Stark shift of singlet FCCl at 40 kV/cm

Treat singlet FCCl as a rigid rotor with principal axes a, b and c, ignoring nuclear spin. Its calculated dipole (B3LYP/def2-TZVPPD) is 0.18 D along the a axis and 0.73 D along the b axis. With no angular momentum about the field, a state is a function of the field's direction n = (x, y, z) in the frame (a, b, c). In GHz, with its rounded rotational constants, a coupling of 0.5034 per D·kV/cm and L = −i n×∇ on the unit sphere,

H = 69.7 L_x² + 6.37 L_y² + 5.83 L_z² − 3.6x − 14.7y.

Bound its lowest eigenvalue E, and how well 40 kV/cm orients the dipole. All claims are about this model, not about experiment.

Bounds, including derived ones and any figure marked "at least", are rounded outwards (lower ones down, upper ones up), and the field term's minimum is rounded down. Gaps and percentages come from the printed bounds.

The field term alone gives E ≥ −15.1344. To use the kinetic energy, take Barta's bound E ≥ min Hψ/ψ with ψ = exp(k·n). The linear part of this local energy is (12.2k_x − 3.6)x + (75.53k_y − 14.7)y, when k_z = 0, and the rest is −69.7(n×k)_x² − 6.37(n×k)_y² − 5.83(n×k)_z². Cancelling the linear part, with k ≈ (0.295, 0.195, 0), proves E ≥ −3.20. The better choice k = (0.2, 0.18, 0) has

Hψ/ψ ≈ −1.16x − 1.105y − 0.189x² + 0.42xy − 0.233y² − 2.513z².

Add 2.52(x² + y² + z² − 1), which is zero, and complete the squares:

2.331(x + 0.09003y − 0.2488)² + 2.268(y − 0.2205)² + 0.00692z² − 2.775.

Done in exact fractions, this gives E ≥ −2.78.

From above, k = (0.27, 0.19, 0) has |⟨n⟩| = coth 2|k| − 1/(2|k|) = 0.2139579, with |k| = 0.3301515, and energy (0.2139579/0.3301515)(6.1·0.27² + 37.765·0.19² − 3.6·0.27 − 14.7·0.19). Hence E ≤ −1.2682.

For a convergent ladder, keep the spherical harmonics up to J, and within the rest replace the field term by its minimum, about −15.1344. That lowers H and leaves only shell J + 1 coupled; higher shells lie above 5.83(J + 2)(J + 3) − 15.1344. At J = 0 the coupled levels solve E = −3.6²/[3(−2.93 − E)] − 14.7²/[3(60.40 − E)], the rest of shell 1 lies at 60.94, and the bound is the least of all these.

J | lower | Ritz (upper) | gap/|E| | time
0 | −4.3 | 0 | 337% | 5 ms
1 | −1.279 | −1.258 | 1.6% | 4 ms
2 | −1.275310 | −1.275236 | 0.0058% | 5 ms
3 | −1.2752974 | −1.2752971 | 2.4×10⁻⁵% | 5 ms
4 | −1.2752974 | −1.2752973 | 7.8×10⁻⁶% | 7 ms

So the exponentials miss E by 118% from below and 0.56% from above, and the ladder passes them at J = 1 and J = 2. Second-order perturbation theory, −(3.6²/12.2 + 14.7²/75.53)/3 = −1.3078, is too low by at least 0.032. Harmonic libration about the field, with quanta 13.28 and 44.74, gives half their sum less 15.1344, or 13.876, too high by at least 15. Taken alone, the dipole along a gives [−0.34690, −0.34689] and the dipole along b gives [−0.94853, −0.94852]; their sum is too low by at least 0.020.

E is concave in the field, and its slope against the relative field is −√(3.6² + 14.7²)⟨cos⟩, for the angle between dipole and field. At 39.6 and 40.4 kV/cm it is at least −1.25051 and −1.30032, against at most −1.27529 midway. So (−1.25051 + 1.27529)/0.01 ≤ √(3.6² + 14.7²)⟨cos⟩ ≤ (−1.27529 + 1.30032)/0.01, and for singlet FCCl ⟨cos⟩ lies in [0.1637, 0.1654]. The last Ritz state has ⟨n⟩ = (0.178, 0.126, 0), uncertified, for a dipole along (0.238, 0.971, 0). The next eigenvalue of this H, 12.2 above E without a field, lies in [11.88604, 11.88605] by the last row's matrices, which is 13.1613 to 13.1614 above it.

Gaps and ratios use the printed bounds unless stated. Intermediate decimals and uncertified values are each rounded from full precision, but the libration estimate uses the printed ones. The comparisons with E use the table's best bounds, which are tighter than the worked exponentials'.